Rotational levels of ⁹Be³¹P up to J = 80

For the ⁴Σ⁻ state of ⁹Be³¹P, with electron spin ignored, let ρ = r/(2.095 Å) > 0 be the scaled bond length and z = 1 − 1/ρ. At rotational quantum number J, in cm⁻¹,

H_J = 0.5502(−d²/dρ² + J(J + 1)/ρ²) + V, V = 158300z² − 167000z³ − 484000z⁴ − 687000z⁵ + 5600000z⁶.

The constant B = 0.5502 belongs to the reduced mass 6.981 u. V was fitted to CCSD(T)/def2-TZVPP energies from 1.77 to 2.63 Å (rms error 9 cm⁻¹ about its unrounded minimum) and made to keep a single well outside that range; the rounded numbers define H_J.

Bound the lowest eigenvalue E(J) for J ≤ 80, and the rotational constant B₀ = 0.5502⟨1/ρ²⟩ of the J = 0 state. All claims are about this model, not about experiment.

Bounds, including the coefficients of linear ones, the range of B₀'s percentage change and any figure marked "at least", are rounded outwards (lower ones down, upper ones up). Gaps and percentages come from the printed numbers.

By Sturm's theorem V ≥ 91640(z − 0.00063)² − 0.09 for all z < 1. The right side is Kratzer's potential, 91640/ρ² − 183164.5/ρ + 91524.48. Its 1/ρ² term joins the centrifugal one, leaving a Coulomb problem at any J. With g = 91640/0.5502 = 166557.615 and n = ½ + √(g + (J + ½)²),

E(J) ≥ 91640·0.99937²·(1 − g/n²) − 0.09.

At J = 0, n = 408.615015 and E ≥ 223.8; at J = 80, n = 416.478203 and E ≥ 3638.8. The curve 90000(z + 0.002)² − 1, also under V and with its own g = 163576.881, gives a lower bound β on the next level when n is raised by 1.

Trial functions ρ^p exp(−bρ) have rational moments. For J = 0 take p = 531.8 and b = 530, so that (1063.6 − k)⟨zᵏ⁺¹⟩ = (3.6 − 2k)⟨zᵏ⟩ + k⟨zᵏ⁻¹⟩ and ⟨z⟩ = 0.00338, ⟨z²⟩ = 0.000946184, ⟨z³⟩ = 6.020×10⁻⁶, ⟨z⁴⟩ = 2.663×10⁻⁶, ⟨z⁵⟩ = 1.17×10⁻⁸ and ⟨z⁶⟩ = 1.25×10⁻⁸. The kinetic energy is 0.5502·530²/1062.6 = 145.446 and ⟨V⟩ = 149.781 − 1.005 − 1.289 − 0.008 + 0.070. The sum ε, rounded up below, is an upper bound, and with the variance σ² Temple's lower bound is ε − σ²/(β − ε).

J | Kratzer's bound | p | b | ε | σ² | β | Temple's bound
0 | 223.8 | 531.8 | 530 | 293.00 | 149 | 665.6 | 292.59
20 | 453.2 | 530.6 | 528 | 522.39 | 153 | 894.5 | 521.97
40 | 1113.0 | 527.9 | 523 | 1184.81 | 164 | 1552.7 | 1184.36
60 | 2184.6 | 522.6 | 514 | 2268.86 | 184 | 2621.4 | 2268.32
80 | 3638.8 | 513.8 | 500 | 3755.44 | 218 | 4071.1 | 3754.74

At J = 80 the gap between the bounds, relative to the rotational energy 3462, is 3.4% with Kratzer's curve (200 ms) and 0.020% with Temple's (70 ms, given β). Mixing in the powers ρ^(p−2) to ρ^(p+2) gives [3755.29391, 3755.29482], or 2.6×10⁻⁵% (3 ms, given β, p and b), and with ρ^(p−4) to ρ^(p+4) the gap is 8.7×10⁻⁸% (6 ms). Those nine functions give 292.907932 ≤ E(0) ≤ 292.907933, 522.292900 ≤ E(20) ≤ 522.292902, 1184.710748 ≤ E(40) ≤ 1184.710750, 2268.738235 ≤ E(60) ≤ 2268.738237 and 3755.294694 ≤ E(80) ≤ 3755.294697.

H_J is linear in λ = J(J + 1), so E is a minimum of linear functions and concave in λ. It lies above the chord from λ = 0 to 6480, and below the line given by the J = 0 trial function, whose ⟨1/ρ²⟩ is 1060²/(1063.6·1062.6). For all 81 values of J at once,

292.907 + 0.534318λ ≤ E(J) ≤ 293 + 0.546997λ.

At J = 40 (λ = 1640) this reads 1169.18852 ≤ E ≤ 1190.07508. The chord loses 16 there, against 72 for Kratzer's curve.

B₀ is the slope at λ = 0, so it lies between the slopes of the chords on either side. The operator is just as well defined for the unphysical λ = ±¼. Thirteen functions give E ≥ 292.77118975 at λ = −¼, E ≤ 292.90793254 at 0 and E ≥ 293.04467507 at ¼, so 0.5469701 ≤ B₀ ≤ 0.5469712. Zero-point motion thus changes the rotational constant of ⁹Be³¹P by −0.5871% to −0.5868%. Dunham's first-order estimate, with ω = 2√(0.5502·158300) and a₁ = −167000/158300 − 2, is B + 3B²(1 + a₁)/ω = 0.5470382, too high by at least 6.6×10⁻⁵.

Concavity also makes the rigid rotor E(0) + B₀λ an upper bound. Its certified excess, beside the usual centrifugal estimate (0.5502²/158300)λ², is:

J | excess | estimate
20 | [0.34247, 0.34294] | 0.33733
40 | [5.2281, 5.2300] | 5.1434
60 | [26.0802, 26.0843] | 25.617
80 | [81.9794, 81.9867] | 80.30

At J = 80 the estimate is too low by at least 1.6.

Gaps and ratios use the printed bounds unless stated. Intermediate decimals and uncertified values are each rounded from full precision.